Three-index conditions on a few orbitals: CH₃CHS, (8e, 8o)

The model geometry is Cs, with these bond lengths in Å: C1–S 1.62; C1–C2 1.49; C1–H1 1.10; C2–H2 1.09; C2–H3, C2–H4 1.10. Angles: S–C1–C2 126°, H2–C2–C1 112°, H3–C2–C1 110°, H1–C1–C2 115°. Dihedrals: H3–C2–C1–S −122°, H2–C2–C1–S 0°, H1–C1–C2–H2 180°. H is the Coulomb Hamiltonian of 8 electrons in the 8 natural orbitals of a ¹A′ CASSCF/cc-pVDZ solution, with 12 inner orbitals (11 a′, 1 a″) kept full. This finite model is defined by its integrals in double precision, and its lower bounds say nothing about the continuum.

Orbitals (Cs labels; main atomic weights):
1 (a′): σ(C2–H3, C2–H4); H3/H4 1s 44%, C2 2p 35%
2 (a″): σ(C2–H3, C2–H4); C2 2p 55%, H3/H4 1s 42%
3 (a′): σ(C1–S); S 3p 51%, C1 2p 33%
4 (a″): π(C1–S); S 3p 59%, C1 2p 39%
5 (a″): π*(C1–S); C1 2p 56%, S 3p 40%
6 (a′): σ*(C1–S); S 3p 42%, C1 2p 24%, C1 2s 18%
7 (a′): σ*(C2–H3, C2–H4); H3/H4 1s 51%, C2 2s 23%
8 (a″): σ*(C2–H3, C2–H4); H3/H4 1s 53%, C2 2p 41%

The determinant Φ with occupations |22220000⟩ lies at −475.5739 hartree. E is H's lowest singlet eigenvalue, in millihartree (mEh) from there, and −E will be called the correlation energy. On which orbitals must T1 and T2′ be imposed to mend the DQG lower bound?

Energy bounds are rounded outwards (lower ones down, upper ones up). The gaps and percentages that follow come from the printed numbers.

⟨H⟩ is linear in the one- and two-electron density matrices (the moments), so its minimum under conditions that every state obeys is a lower bound, here certified in interval arithmetic. The minimizing moments are called the optimum. With annihilators a, occupations n = a†a and their total N, ⟨B†B⟩ ≥ 0 for any linear combination B of monomials aa (D), a†a† (Q) or a†a (G). For aaa (T1) or a†aa (T2), the three-electron terms cancel in ⟨B†B + BB†⟩ ≥ 0. T2′ is ⟨B†B + CC†⟩ ≥ 0, where C is of type a†aa and B adds single annihilators to it. The moments are spin-invariant, and obey the sum rules ⟨X(N − 8)⟩ = ⟨XS_z⟩ = 0 for X = 1 or a†a.

Full CI (900 ¹A′ functions) gives a state Ψ with the leading weights |22220000⟩ 0.929, |22202000⟩ 0.033, |22111100⟩ 0.013, |11220011⟩ 0.0071, |22020200⟩ 0.0048, |20220002⟩ 0.0042 and occupations 1.982, 1.979, 1.974, 1.918, 0.083, 0.025, 0.019, 0.019. Ψ proves E ≤ −91.3497 and is numerically exact, so a lower bound's gap to that is its own slack. DQG gives E ≥ −96.24 in 0.2 s, a gap of 4.8903 mEh, or 5.4% of the correlation energy.

Restricted to k orbitals, T1 and T2′ are matrices with one row for each operator, or k(2k² − k + 1) spin-adapted rows. The DQG optimum, with (uncertified) occupations 1.981, 1.977, 1.972, 1.911, 0.090, 0.028, 0.020, 0.022, violates them by over 10⁻⁵ on 3 of the 28 pairs, 37 of the 56 triples and 67 of the 70 quadruples of orbitals. An eigenvalue is the least value of a condition's mean square over B with coefficients of norm 1. Each line below adds the conditions on one of the most violated sets to DQG, or on all sets of a size at once, as separate matrices.
orbitals | rows | lowest eigenvalue | E ≥ | DQG gap closed
{4,6} | 14 | −0.00073 | −96.23 | 0.2%
{4,7} | 14 | −0.00067 | −96.24 | 0%
{4,5,8} | 48 | −0.0030 | −96.18 | 1.2%
{2,4,5} | 48 | −0.0021 | −96.18 | 1.2%
{4,5,7} | 48 | −0.0021 | −96.22 | 0.4%
{3,4,5,6} | 116 | −0.0069 | −95.50 | 15%
{2,4,5,8} | 116 | −0.0039 | −96.08 | 3.3%
{1,4,6,8} | 116 | −0.0038 | −96.20 | 0.8%
{1,4,5,7} | 116 | −0.0034 | −96.20 | 0.8%
all pairs | 392 | – | −96.23 | 0.2%
all triples | 2688 | – | −95.83 | 8.4%
all quadruples | 8120 | – | −94.42 | 37%

Now grow the best of those quadruples, 3 [σ(C1–S)], 4 [π(C1–S)], 5 [π*(C1–S)] and 6 [σ*(C1–S)], by adding each time the orbital that exposes the lowest eigenvalue. The DQG optimum violates T1 on the set. Take B₁ = a₅↓a₄↑a₃↑ and B₂ = a₆↑a₃↓a₃↑ (braces are anticommutators).
rounded mean of | Ψ | DQG
{B₁†, B₁} = n₃↑n₄↑n₅↓ + (1−n₃↑)(1−n₄↑)(1−n₅↓) = 1 − n₃↑ − n₄↑ − n₅↓ + n₃↑n₄↑ + n₃↑n₅↓ + n₄↑n₅↓ | 0.0041 | 0.0036
{B₂†, B₂} = n₃↑n₃↓n₆↑ + (1−n₃↑)(1−n₃↓)(1−n₆↑) | 0.0010 | 0.0002
{B₁†, B₂} = [n₃↑ + (1−n₃↑)]a†₄↑a†₅↓a₆↑a₃↓ = a†₄↑a†₅↓a₆↑a₃↓ | 0.0017 | 0.0029
In the last column the cross term's size exceeds the Cauchy–Schwarz limit √(0.0036×0.0002) = 0.0008. For B = B₁ − B₂, ⟨B†B + BB†⟩ = 0.0036 + 0.0002 − 2×0.0029 = −0.0020, against 0.0017 in Ψ.
The DQG optimum violates T2′ on the set. Take B₁ = a†₃↓a₄↑a₃↑ and B₂ = a†₅↓a₆↑a₃↑.
rounded mean of | Ψ | DQG
{B₁†, B₁} = n₃↑(1−n₃↓)n₄↑ + (1−n₃↑)n₃↓(1−n₄↑) = n₃↓ − n₃↑n₃↓ + n₃↑n₄↑ − n₃↓n₄↑ | 0.0040 | 0.0044
{B₂†, B₂} = n₃↑(1−n₅↓)n₆↑ + (1−n₃↑)n₅↓(1−n₆↑) | 0.0010 | 0.0001
{B₁†, B₂} = [n₃↑ + (1−n₃↑)]a†₄↑a†₅↓a₆↑a₃↓ = a†₄↑a†₅↓a₆↑a₃↓ | 0.0017 | 0.0029
In the last column the cross term's size exceeds the Cauchy–Schwarz limit √(0.0044×0.0001) = 0.0007. For B = B₁ − 2B₂, ⟨B†B + BB†⟩ = 0.0044 + 4×0.0001 − 4×0.0029 = −0.0068, against 0.0012 in Ψ. With 116 rows on {3,4,5,6} (0.2 s), E ≥ −95.50: 15% of the DQG gap is closed.

Adding orbital 1, 2, 7 or 8 would expose an eigenvalue of −0.0056, −0.0082, −0.0037 or −0.0071, so 2 [σ(C2–H3, C2–H4)] is next. The previous optimum violates T1 on the enlarged set. Take B₁ = a₄↓a₄↑a₂↑ and B₂ = a₅↓a₅↑a₂↑.
rounded mean of | Ψ | optimum
{B₁†, B₁} = n₂↑n₄↑n₄↓ + (1−n₂↑)(1−n₄↑)(1−n₄↓) = 1 − n₂↑ − n₄↑ − n₄↓ + n₂↑n₄↑ + n₂↑n₄↓ + n₄↑n₄↓ | 0.9428 | 0.9486
{B₂†, B₂} = n₂↑n₅↑n₅↓ + (1−n₂↑)(1−n₅↑)(1−n₅↓) | 0.0435 | 0.0324
{B₁†, B₂} = [n₂↑ + (1−n₂↑)]a†₄↑a†₄↓a₅↓a₅↑ = a†₄↑a†₄↓a₅↓a₅↑ | −0.1789 | −0.1810
In the last column the cross term's size exceeds the Cauchy–Schwarz limit √(0.9486×0.0324) = 0.1753. For B = B₁ + 5B₂, ⟨B†B + BB†⟩ = 0.9486 + 25×0.0324 − 10×0.1810 = −0.0514, against 0.2413 in Ψ.
The previous optimum violates T2′ on the enlarged set. For B = a†₂↑a₆↑a₃↑, {B†, B} = (1−n₂↑)n₃↑n₆↑ + n₂↑(1−n₃↑)(1−n₆↑) = n₂↑ − n₂↑n₃↑ − n₂↑n₆↑ + n₃↑n₆↑ has the mean 0.0013 in Ψ, but −0.0010 in that optimum. With 230 rows on {2,3,4,5,6} (0.3 s), E ≥ −95.13: 23% of the DQG gap is closed.

Adding orbital 1, 7 or 8 would expose an eigenvalue of −0.0086, −0.0032 or −0.0044, so 1 [σ(C2–H3, C2–H4)] is next. The previous optimum violates T1 on the enlarged set. Take B₁ = a₄↓a₄↑a₁↑ and B₂ = a₅↓a₅↑a₁↑.
rounded mean of | Ψ | optimum
{B₁†, B₁} = n₁↑n₄↑n₄↓ + (1−n₁↑)(1−n₄↑)(1−n₄↓) = 1 − n₁↑ − n₄↑ − n₄↓ + n₁↑n₄↑ + n₁↑n₄↓ + n₄↑n₄↓ | 0.9440 | 0.9506
{B₂†, B₂} = n₁↑n₅↑n₅↓ + (1−n₁↑)(1−n₅↑)(1−n₅↓) | 0.0424 | 0.0314
{B₁†, B₂} = [n₁↑ + (1−n₁↑)]a†₄↑a†₄↓a₅↓a₅↑ = a†₄↑a†₄↓a₅↓a₅↑ | −0.1789 | −0.1805
In the last column the cross term's size exceeds the Cauchy–Schwarz limit √(0.9506×0.0314) = 0.1728. For B = B₁ + 5B₂, ⟨B†B + BB†⟩ = 0.9506 + 25×0.0314 − 10×0.1805 = −0.0694, against 0.2150 in Ψ.
The previous optimum violates T2′ on the enlarged set. Take B₁ = a†₁↓a₅↑a₂↑ and B₂ = a†₂↓a₅↑a₁↑.
rounded mean of | Ψ | optimum
{B₁†, B₁} = (1−n₁↓)n₂↑n₅↑ + n₁↓(1−n₂↑)(1−n₅↑) = n₁↓ − n₁↓n₂↑ − n₁↓n₅↑ + n₂↑n₅↑ | 0.0062 | 0.0101
{B₂†, B₂} = n₁↑(1−n₂↓)n₅↑ + (1−n₁↑)n₂↓(1−n₅↑) | 0.0051 | −0.0001
{B₁†, B₂} = −[n₅↑ + (1−n₅↑)]a†₂↑a†₂↓a₁↓a₁↑ = −a†₂↑a†₂↓a₁↓a₁↑ | −0.0040 | −0.0042
The last column's −0.0001 for B₂ is already impossible, and the cross term makes it worse. For B = B₁ + 2B₂, ⟨B†B + BB†⟩ = 0.0101 − 4×0.0001 − 4×0.0042 = −0.0071, against 0.0106 in Ψ. With 402 rows on {1,2,3,4,5,6} (0.6 s), E ≥ −94.42: 37% of the DQG gap is closed.

Adding orbital 7 or 8 would expose an eigenvalue of −0.0025 or −0.0028, so 8 [σ*(C2–H3, C2–H4)] is next. With 644 rows on {1,2,3,4,5,6,8} (1.4 s), E ≥ −93.67: 53% of the DQG gap is closed.

Orbital 7 [σ*(C2–H3, C2–H4)] comes last. With 968 rows on {1,2,3,4,5,6,7,8} (3.8 s), E ≥ −91.4881: 97% of the DQG gap is closed, and 0.1384 mEh (0.15% of the correlation energy) is left.

Leaving one orbital out loses part of the full gain, from DQG to T1 and T2′ on all orbitals:
orbital | occupation in Ψ | E ≥ | share of the full gain lost
1 [σ(C2–H3, C2–H4)] | 1.982 | −93.97 | 52%
2 [σ(C2–H3, C2–H4)] | 1.979 | −93.73 | 47%
3 [σ(C1–S)] | 1.974 | −93.69 | 46%
4 [π(C1–S)] | 1.918 | −93.58 | 44%
5 [π*(C1–S)] | 0.083 | −93.95 | 52%
6 [σ*(C1–S)] | 0.025 | −93.66 | 46%
7 [σ*(C2–H3, C2–H4)] | 0.019 | −93.67 | 46%
8 [σ*(C2–H3, C2–H4)] | 0.019 | −93.48 | 42%

So 7 of the 8 orbitals, with 67% of the rows, bring 54% of what all 8 gain.